Choosing moments to bound the energy of an acyclic C₁₄H₁₆ hydrocarbon in the Pariser–Parr–Pople model

The molecule is C₁₄H₁₆, with the SMILES C=CC(=C)C(=C)C(C=C)=C(C=C)C=C. Its 14 carbons, numbered in that order, have one π orbital each, and the 13 bonds are 1–2–3–4, 5–6, 7–8–9, 10–11–12, 13–14, 3–5, 5–7, 7–10 and 10–13. The Hamiltonian is H = −Σ tᵢⱼhᵢⱼ + U Σ nᵢ↑nᵢ↓ + Σ Vᵢⱼ(nᵢ − 1)(nⱼ − 1), where hᵢⱼ = Σσ (c†ᵢσ cⱼσ + h.c.) hops along a bond. The hopping tᵢⱼ is 2.2 eV on 2–3, 3–5, 5–7, 7–8, 10–11 and 10–13, and 2.6 eV on the other bonds, with U = 11.13 eV. The geometry is idealized as flat, with bonds of 1.4 Å and 120° angles; 1–2–3–5, 2–3–5–7, 3–5–7–10, 5–7–8–9, 5–7–10–11, 7–10–11–12 and 7–10–13–14 are trans. The last sum has each pair of atoms once. At r Å apart, Vᵢⱼ is the Mataga–Nishimoto form U/(1 + Ur/14.4) rounded to 0.01 eV, which at the shortest distances gives 5.35 eV at 1.40 Å, 3.87 eV at 2.425 Å and 3.52 eV at 2.80 Å.

E₀ is the lowest energy of this finite lattice model with 14 π electrons. Which of 11 families of constraints raise a lower bound on it most cheaply?

Bounds are rounded outwards (lower ones down, upper ones up). Unless stated otherwise, gaps and percentages come from the printed numbers.

The Hückel levels are ±5.374, ±4.402, ±3.347, ±2.600 (twice), ±1.573 and ±0.954 eV, so 14 free electrons close a shell below a gap of 1.908 eV, at a total of −41.70 eV. With the interaction, the best determinant found, which breaks spin symmetry with |n↑ − n↓| up to 0.66, gives E₀ ≤ −21.719 eV, and a matrix-product state of bond dimension 200 gives E₀ ≤ −25.370 eV. Their difference, 3.651 eV, serves as the correlation energy.

A ground state makes the matrix ⟨A†B⟩ positive semidefinite for A, B in any list of operators, and has ⟨A†(Σnᵢ − 14)⟩ = 0, so the least ⟨H⟩ under these conditions is a lower bound. The first list has 1, cᵢσ, nᵢ, nᵢ↑nᵢ↓, cᵢ↑cᵢ↓, the spins Sᵢ and their adjoints. Averaging over spin rotations and particle–hole conjugation leaves 427 unknown moments, and the bound is −41.700 eV, which up to rounding is no better than dropping the interaction. No state has the optimal moments found. They make atom 3 empty, single and double with probabilities p₀ = 0.000, p₁ = 1.000 and p₂ = 0.000, for which Cauchy–Schwarz limits √(⟨h₂₃⟩² + ⟨h₃₄⟩² + ⟨h₃₅⟩²) to √(8p₁)(√p₀ + √p₂) = 0.00, yet they have √(0.732² + 1.730² + 0.676²) = 2.00.

At atom 3 the equations of motion are
  [c₃↑, H] = −2.2c₂↑ − 2.6c₄↑ − 2.2c₅↑ + 11.13n₃↓c₃↑ + φc₃↑,
  [n₃↓c₃↑, H] = 11.13n₃↓c₃↑ + φn₃↓c₃↑ − 2.2(n₃↓c₂↑ − S⁻₃c₂↓ + c†₂↓c₃↑c₃↓) − 2.6(n₃↓c₄↑ − S⁻₃c₄↓ + c†₄↓c₃↑c₃↓) − 2.2(n₃↓c₅↑ − S⁻₃c₅↓ + c†₅↓c₃↑c₃↓),
where φ = 5.35(n₂ − 1) + 5.35(n₄ − 1) + 5.35(n₅ − 1) + 3.87(n₁ − 1) + … is the potential of the other atoms.
They suggest some of these 11 candidates, each taken together with adjoints, spin-rotated images and i ↔ j:
- Hubbard operators: nᵢ↓cᵢ↑ on the 14 atoms
- bond hops: c†ᵢσ cⱼσ′ on the 13 bonds
- bond pairs: cᵢσ cⱼσ′ on the 13 bonds
- spin-dressed electrons: Sᶻᵢcⱼ↑ + S⁻ᵢcⱼ↓ on the 13 bonds
- charge-dressed electrons: nᵢcⱼ↑ on the 13 bonds
- spin-3/2 operators: S⁺ᵢcⱼ↓ on the 13 bonds
- electron triples: cᵢ↑cᵢ↓cⱼ↑ on the 13 bonds
- distant spin dressings: Sᶻᵢcₖ↑ + S⁻ᵢcₖ↓ on the 16 pairs i, k two bonds apart
- distant charge dressings: nᵢcₖ↑ on the 16 pairs i, k two bonds apart
- two-site density matrices: ρ ⪰ 0 on the 13 bonds
- three-site density matrices: ρ ⪰ 0 on the 16 connected triples

Each round tries every candidate left. The table gives the share of the remaining gap that it closes, and in brackets the moments that it adds. Of those that close at least 2% and a third of the round's largest share, the best per added moment is kept. A row ends when its family is kept. We stop after six rounds. Figures for sets whose bounds aren't printed use unrounded values.

candidate | round 1 | round 2 | round 3 | round 4 | round 5 | round 6
Hubbard operators | 80% (133) | 65% (120)
bond hops | 92% (452) | 85% (452) | 62% (452)
bond pairs | 55% (156) | 20% (156) | 0% (156) | 2% (124) | 16% (124)
spin-dressed electrons | 0% (309) | 45% (296) | 29% (452) | 46% (436)
charge-dressed electrons | 64% (309) | 37% (296) | 38% (452) | 14% (436) | 27% (684) | 19% (684)
spin-3/2 operators | 0% (185) | 6% (172) | 0% (172) | 0.1% (156) | 3% (124) | 3% (124)
electron triples | 0% (185) | 3% (172) | 0% (172) | 3% (156) | 0.1% (156) | 0% (156)
distant spin dressings | 0% (417) | 9% (417) | 14% (609) | 23% (609) | 20% (929) | 20% (929)
distant charge dressings | 0% (417) | 5% (417) | 19% (609) | 3% (609) | 10% (953) | 9% (953)
two-site density matrices | 45% (13)
three-site density matrices | 76% (589) | 56% (576) | 31% (544) | 25% (464) | 29% (400) | 17% (400)

round | added | moments | largest block | seconds for the kept set | E₀ ≥ | gap/correlation energy
1 | two-site density matrices | 440 | 15 | 0.5 | −34.343 | 246%
2 | Hubbard operators | 560 | 28 | 0.6 | −28.497 | 86%
3 | bond hops | 1012 | 28 | 1.5 | −26.567 | 33%
4 | spin-dressed electrons | 1448 | 54 | 2.7 | −26.016 | 18%
5 | bond pairs | 1572 | 54 | 3.4 | −25.915 | 15%
6 | three-site density matrices | 1972 | 54 | 6.2 | −25.823 | 12%

The spin-dressed electrons work together with the two-site density matrices: they raise the bound by under 0.001 eV in round 1, but by 4.017 eV in round 2. Once the Hubbard operators are in, the gain from three-site density matrices falls from 5.066 eV to 0.956 eV. Leaving one family out of the final set multiplies its gap by 1.00 (two-site density matrices), 1.16 (Hubbard operators), 3.2 (bond hops), 1.96 (spin-dressed electrons), 1.01 (bond pairs) and 1.20 (three-site density matrices).

Here are some uncertified moments of the optima found, beside the trial state's. Spin correlations are left out where the energy needn't fix them yet.

moment | round 1 | round 2 | round 6 | trial state
⟨n₁↑n₁↓⟩ | 0.094 | 0.124 | 0.130 | 0.129
⟨n₂↑n₂↓⟩ | 0.094 | 0.149 | 0.147 | 0.146
⟨n₃↑n₃↓⟩ | 0.064 | 0.160 | 0.159 | 0.160
⟨n₄↑n₄↓⟩ | 0.064 | 0.110 | 0.125 | 0.128
⟨n₅↑n₅↓⟩ | 0.075 | 0.161 | 0.161 | 0.161
⟨h₁₂⟩ | 1.560 | 1.630 | 1.650 | 1.663
⟨h₂₃⟩ | 1.184 | 0.779 | 0.645 | 0.609
⟨h₃₄⟩ | 1.332 | 1.486 | 1.547 | 1.581
⟨h₃₅⟩ | 0.885 | 0.730 | 0.639 | 0.576
⟨h₅₆⟩ | 1.424 | 1.464 | 1.506 | 1.570
⟨S₁·S₂⟩ | – | – | −0.495 | −0.502
⟨S₂·S₃⟩ | – | – | −0.086 | −0.076
⟨S₃·S₄⟩ | – | – | −0.444 | −0.455
⟨S₃·S₅⟩ | – | – | −0.084 | −0.066

The mean occupations per one-electron orbital, each rounded on its own, are:

level | round 1 | round 2 | round 6 | trial state
−5.374 | 1.988 | 1.977 | 1.942 | 1.938
−4.402 | 1.951 | 1.963 | 1.925 | 1.918
−3.347 | 1.920 | 1.934 | 1.898 | 1.887
−2.600 | 1.998 | 1.895 | 1.879 | 1.876
−1.573 | 1.945 | 1.772 | 1.823 | 1.821
−0.954 | 1.911 | 1.605 | 1.753 | 1.759
0.954 | 0.088 | 0.394 | 0.247 | 0.241
1.573 | 0.055 | 0.228 | 0.176 | 0.179
2.600 | 0.002 | 0.105 | 0.121 | 0.124
3.347 | 0.080 | 0.066 | 0.102 | 0.113
4.402 | 0.049 | 0.037 | 0.075 | 0.082
5.374 | 0.012 | 0.023 | 0.058 | 0.062

With the multipliers checked in interval arithmetic, the families kept give −25.823 ≤ E₀ ≤ −25.370 eV.